Certifying the spin gap of a 12-site piece of the triangular lattice in the attractive Hubbard model

The sites, with one orbital each, lie on a triangular grid:

             1
   2   3   4   5   6
 7   8           9  10  11
                      12

The 17 nearest-neighbour bonds are 2–3–4–5–6, 7–8, 9–10–11–12, 1–4, 1–5, 2–7, 2–8, 3–8, 5–9, 6–9, 6–10 and 10–12. The Hamiltonian is H = −t Σ hᵢⱼ + U Σ nᵢ↑nᵢ↓, where hᵢⱼ = Σσ (c†ᵢσ cⱼσ + h.c.) hops along a bond. Here t = −1 and U = −4, so energies are in units of |t|.

For 10 electrons in this finite lattice model, E(S) is the lowest energy with total spin S. Which spin lies lowest, and by how much?

Bounds are rounded outwards (lower ones down, upper ones up). Gaps and percentages come from the rounded numbers.

The one-electron levels are −2.071, −1.815, −1 (five times), 0.123, 1.079, 2, 2.643 and 3.042, so 10 free electrons leave an open shell, with six in the five orbitals at −1. Lieb's theorem for attraction gives a singlet ground state, but not the size of the gap. The table has the first four of the six possible spins.

S | multiplets | free electrons | E(S) ≤ (Lanczos vector)
0 | 169,884 | −13.77 | −27.340
1 | 283,140 | −13.77 | −25.373
2 | 141,570 | −13.77 | −22.633
3 | 30,030 | −12.65 | −19.020

The trial states suggest Δ = E(1) − E(0) ≈ 1.967, but a positive lower bound on Δ needs a lower bound on E(1) above −27.340. We minimize ⟨H⟩ over moments for which ⟨A†B⟩ is a positive semidefinite matrix, and verify the dual solution in interval arithmetic. The sector enters as ⟨A†Z⟩ = 0 for Z = Σnᵢ − 10 and the total Sᶻ − S and S⁺, which annihilate a multiplet's top state. Moments are averaged over the eight permutations of the sites that preserve H. Rung 0 draws A and B from 1, cᵢσ, nᵢ, nᵢ↑nᵢ↓, cᵢ↑cᵢ↓ and the spins Sᵢ, and each later rung adds a family, all together with adjoints, spin-rotated images and i ↔ j.

rung | added | moments | seconds | E(0) ≥ | E(1) ≥ | Δ ≥ | Δ ≤
0 | – | 288 and 525 | 0.3 | −33.773 | −29.773 | −2.433 | 8.400
1 | nᵢ↓cᵢ↑ on the 12 sites | 402 and 753 | 0.5 | −28.770 | −27.034 | 0.306 | 3.397
2 | c†ⱼ↓cᵢ↑cᵢ↓ on the 17 bonds | 924 and 1792 | 4.9 | −28.407 | −26.617 | 0.723 | 3.034
3 | nᵢcⱼ↑ on the 17 bonds | 1732 and 3395 | 18 | −27.615 | −25.787 | 1.553 | 2.242

Rung 1 is the first to prove Δ > 0, and the last bracket is 35% as wide as the expected gap. For the other spins, rung 0 without the condition on S⁺ gives E(S) ≥ −25.773 for all S ≥ 2. So the ground state is a singlet, and these bounds put every other spin at least 1.553 higher. The differences of each rung's two lower bounds, 1.736, 1.790 and 1.828 from rung 1 on, are only estimates. At rung 2, a rotation-invariant mixture with only ⟨S²⟩ ≥ 2 has 924 moments and gives E(1) ≥ −28.407, a loss of 1.790. Keeping Sᶻ = 1 but dropping the condition on S⁺ gives −26.617, with no loss at these digits.

Some uncertified moments at rung 3, beside the symmetry-averaged trial states', are:

moment | S = 0, optimum | S = 0, trial | S = 1, optimum | S = 1, trial
⟨Sᶻ₁⟩ | 0.000 | 0.000 | 0.082 | 0.123
⟨Sᶻ₂⟩ | 0.000 | 0.000 | 0.072 | 0.077
⟨Sᶻ₃⟩ | 0.000 | 0.000 | 0.080 | 0.077
⟨Sᶻ₄⟩ | 0.000 | 0.000 | 0.099 | 0.126
⟨Sᶻ₅⟩ | 0.000 | 0.000 | 0.104 | 0.145
⟨Sᶻ₆⟩ | 0.000 | 0.000 | 0.109 | 0.044
⟨Sᶻ₇⟩ | 0.000 | 0.000 | 0.070 | 0.094
⟨Sᶻ₁₀⟩ | 0.000 | 0.000 | 0.104 | 0.146
⟨h₁₄⟩ | −0.601 | −0.548 | −0.616 | −0.692
⟨h₁₅⟩ | −0.674 | −0.714 | −0.716 | −0.650
⟨h₂₃⟩ | −0.729 | −0.756 | −0.734 | −0.737
⟨h₂₇⟩ | −0.672 | −0.669 | −0.658 | −0.638
⟨h₂₈⟩ | −0.792 | −0.813 | −0.929 | −1.116
⟨h₃₄⟩ | −0.927 | −0.815 | −0.997 | −1.068
⟨h₄₅⟩ | −0.687 | −0.676 | −0.711 | −0.621
⟨h₅₆⟩ | −0.707 | −0.687 | −0.733 | −0.778
electrons per orbital at −2.071 | 1.813 | 1.784 | 1.867 | 1.867
electrons per orbital at −1.815 | 1.725 | 1.688 | 1.771 | 1.802
electrons per orbital at −1.000 | 1.159 | 1.162 | 1.163 | 1.163
electrons per orbital at 0.123 | 0.210 | 0.239 | 0.158 | 0.126

For other values of U the first rungs give these lower bounds on Δ.

U | E(0) ≤ | E(1) ≤ | difference | rung 1 | rung 2
−8 | −44.504 | −39.572 | 4.932 | 2.599 | 3.198
−2 | −19.958 | −19.117 | 0.841 | −0.102 | 0.137
1 | −12.274 | −12.276 | −0.002 | −0.583 | −0.512
2 | −11.066 | −11.073 | −0.007 | −1.105 | −0.979
4 | −9.360 | −9.387 | −0.027 | −1.955 | −1.811
8 | −7.667 | −7.720 | −0.053 | −2.900 | −2.767
16 | −6.566 | −6.605 | −0.039 | −3.516 | −3.428